A one-dimensional complex A₂B with contact forces

The real line holds two bosons A of mass 1 and charge −1 and one particle B of mass 4 and charge 6. H = Σpᵢ²/2mᵢ + Σgᵢⱼδ(xᵢ − xⱼ) over three pairs (ħ = 1), with the charges' products g(AA) = 1 and g(AB) = −6. Is A₂B stable, and where is the bottom E of its spectrum?

Decimal bounds, including those on the margin of stability, are rounded outwards (lower ones down, upper ones up). Percentages come from the printed bounds.

A pair of reduced mass μ has the cusp exp(−κ|x|), with κ = −μg: κ(AA) = −1 × 1/2 = −1/2 and κ(AB) = 6 × 4/5 = 24/5. So AB is bound at −½ × 24/5 × 6 = −72/5.

Hall–Post: the internal kinetic energy is the sum of the pairs' relative ones with weights (mᵢ + mⱼ)/6, and each weight divides that pair's energy. Dropping the AA repulsion leaves E ≥ −2 × (72/5)/(5/6) = −864/25 = −34.5600.

Barta: E is at least the least Hψ/ψ of any positive ψ. The product ψ of the three cusps cancels every δ, and decays in each gap at the rate a = Σκ of the pairs spanning it. With vᵢ = −∂ᵢ ln ψ/mᵢ, the two orderings up to reflection have
ordering | a | v | Hψ/ψ = −Σ½mv² | probability
AAB | 43/10, 48/5 | −43/10, −53/10, 12/5 | −1849/200 − 2809/200 − 288/25 = −3481/100 | 43/91
ABA | 43/10, 43/10 | −43/10, 0, 43/10 | −1849/200 − 1849/200 = −1849/100 | 48/91
The least value, in AAB, proves E ≥ −3481/100 = −34.8100. The probabilities go as 1/Πa, halved for ABA with no separate mirror image, and averaging gives E ≤ −47687/1820 ≤ −26.2016.

The v need not be a gradient. Squaring ∂ᵢ + mᵢvᵢ proves E ≥ −max Σ½mv² whenever the separation speeds of two neighbours, before and after their exchange, add up to at least −2g: −2 for AA and 12 for AB. The optimum rounds to this, with v reversed and negated in mirror images.
ordering | v | Σ½mv²
AAB | −3.71, −4.71, 2.11 | 26.8783
ABA | −5.18, 0, 5.18 | 26.8324
In AAB, for instance, AA has 2 × (−1) = −2 and AB has 6.82 + 5.18 = 12 with ABA. Hence E ≥ −26.8783.

For an upper bound, let the rate in a gap depend freely on the two groups that it separates: a = 4.6 for A–AB and 9.2 for B–A₂.
ordering | probability | v | Σ½mv² | contacts Σga
AAB | 0.5000 | −4.6, −4.6, 2.3 | 31.74 | 4.6 − 55.2 = −50.6
ABA | 0.5000 | −4.6, 0, 4.6 | 21.16 | −27.6 − 27.6 = −55.2
The unrounded entries give E ≤ −26.4500, and sums of 3, 8 and 24 such functions, with identical particles told apart and then symmetrized, give −26.5643, −26.5944 and −26.5976 (0.44 s).

Against E ≤ −26.5976, relative gaps are 30% for Hall–Post, 31% for Barta and 0.98% for the unrounded v, whose bound is −26.8577 (5 ms). Dropping the AA repulsion lowers that to −29.094. Uncertified, the optimum's multipliers (and the trial state) give probability 0.552 (0.520) to AAB and 0.448 (0.480) to ABA, while ⟨δ⟩ is 2.05 (2.23) for AA and 4.65 (4.62) for AB.

Thresholds are −72/5 for A + AB and 0 for B + A₂. So A₂B is stable, by at least 12.1976 and at most 12.4577, against A + AB.